How low can the lattice energy of rigid-ion LiScO₂ be, over all crystal structures?

Ions are modelled as classical hard spheres with central point charges: Li⁺ of radius 0.75 Å, Sc³⁺ of radius 0.75 Å and O²⁻ of radius 1.4 Å. Two ions that don't overlap have the energy Z_i Z_j/r, with r in Å, so the unit is e²/(4πε₀ Å), about 14.4 eV. The radii only define a model, which needn't reproduce a real compound. Bound E₀, the infimum of the Ewald energy per formula unit over all periodic arrangements with the composition LiScO₂, at any density and with any cell.

Bounds are rounded outwards (lower ones down, upper ones up), and the separate crystals' energies up. Gaps come from the printed bounds, as does the final percentage saved, which is rounded up.

Onsager spreads each charge over its ion's surface. By Newton's theorem no pair energy changes, and the total with the self-energies Z²/(2R) is a nonnegative field energy. So E₀ ≥ −(1/0.75 + 9/0.75 + 8/1.4)/2 ≈ −(1.3333 + 12 + 5.7143)/2 ≥ −9.53. Shells of like sign may overlap, since that only lowers their repulsion. So the cations' shells can grow by δ if the anions' shrink by δ. The best δ solves 1/(0.75 + δ)² + 9/(0.75 + δ)² = 8/(1.4 − δ)², and δ = 0.38 gives E₀ ≥ −(1/1.13 + 9/1.13 + 8/1.02)/2 ≈ −(0.885 + 7.9646 + 7.8431)/2 ≥ −8.35.

The contact distances are Li–Li 1.5, Li–Sc 1.5, Li–O 2.15, Sc–Sc 1.5, Sc–O 2.15, O–O 2.8, and the radius ratios are 0.54 and 0.54. Each structure type (or its antitype) below has its free parameters tuned within a range and is shrunk until ions touch. Only the nearest shells are listed.
type | O around Li | O around Sc | touching, to 0.5% | volume (Å³) | E, at most
γ-LiFeO₂ (c/a = 2.3) | 4 at 2.15, 2 at 2.74 | 6 at 2.15, 8 at 4.07 | Li–O, Sc–O | 44.4 | −7.038
α-NaFeO₂ (c/a = 3.81) | 6 at 2.15, 2 at 3.11 | 6 at 2.15, 2 at 3.11 | Li–O, Sc–O, O–O | 38.2 | −7.003
chalcopyrite (c/a = 2.1) | 4 at 2.15, 8 at 4.07 | 4 at 2.15, 8 at 4.07 | Li–O, Sc–O | 61.1 | −6.566
The first is I4₁/amd (origin choice 1) with a = 4.260 and c/a = 2.297, Sc at (0, 0, 0), Li at (0, 0, 1/2), O at (0, 0, 0.22). Separate crystals, (1/2) Li₂O (fluorite type, −2.343 each) + (1/2) Sc₂O₃ (corundum type, −11.621 each), give −6.982.
The γ-LiFeO₂ type lies 1.312 above the better smearing bound. No shells overlap in it, so all of that is field energy.

More generally, replace each pair energy by a smooth h_ij(r) that is no larger beyond contact. If the matrix of Fourier transforms ĥ_ij(k) is positive semidefinite, the sum of h over all pairs and self-pairs is a sum of squares over k, so E₀ ≥ −[h_LiLi(0) + h_ScSc(0) + 2h_OO(0)]/2. A semidefinite program takes h_ij as a Gaussian-smoothed pair energy plus a polynomial in r² times a Gaussian, and interval arithmetic verifies it. Its dual is the relaxed optimum, a set of neighbour shells (uncertified, and counted only above 0.02 neighbours) that no crystal need have. Gaps are relative to the best lattice energy found.
method | O touching Li | O touching Sc | h_LiLi(0), h_ScSc(0), h_OO(0) | lower bound | gap | seconds (per Gaussian width)
ionic radii | – | – | 1.333, 12.000, 2.857 | −9.53 | 35% | –
shifted radii | – | – | 0.885, 7.965, 3.922 | −8.35 | 19% | –
degree 3 | 3.26 | 9.77 | 0.760, 6.840, 3.725 | −7.525 | 6.9% | 1.1
degree 7 | 3 | 9.01 | 0.704, 6.334, 3.878 | −7.397 | 5.1% | 2.3
degree 15 | 2.95 | 8.86 | 0.696, 6.266, 3.893 | −7.374 | 4.8% | 8.2
degree 23 | 2.95 | 8.85 | 0.696, 6.267, 3.892 | −7.374 | 4.8% | 14
So −7.374 ≤ E₀ ≤ −7.038.

nearest shells | relaxed optimum | γ-LiFeO₂ type
Li around Li | 9.66 at 3.07, 7.42 at 4.42 | 4 at 3.24, 4 at 4.26
Sc around Li | 0.78 at 3.07, 1.29 at 5.27 | 4 at 3.01, 4 at 3.24
O around Li | 2.95 at 2.15, 2.77 at 3.67 | 4 at 2.15, 2 at 2.74
Sc around Sc | 11.7 at 3.07, 7.39 at 4.42 | 4 at 3.24, 4 at 4.26
O around Sc | 8.85 at 2.15, 8.31 at 3.67 | 6 at 2.15, 8 at 4.07
O around O | 11.1 at 2.80, 15.1 at 4.24 | 2 at 2.83, 4 at 3.07
Without the hard cores between like charges, the bound falls to −7.447, and the optimum has O–O pairs at 2.66.

So forming LiScO₂ from the separate crystals above can save at most 5.7% of their lattice energy.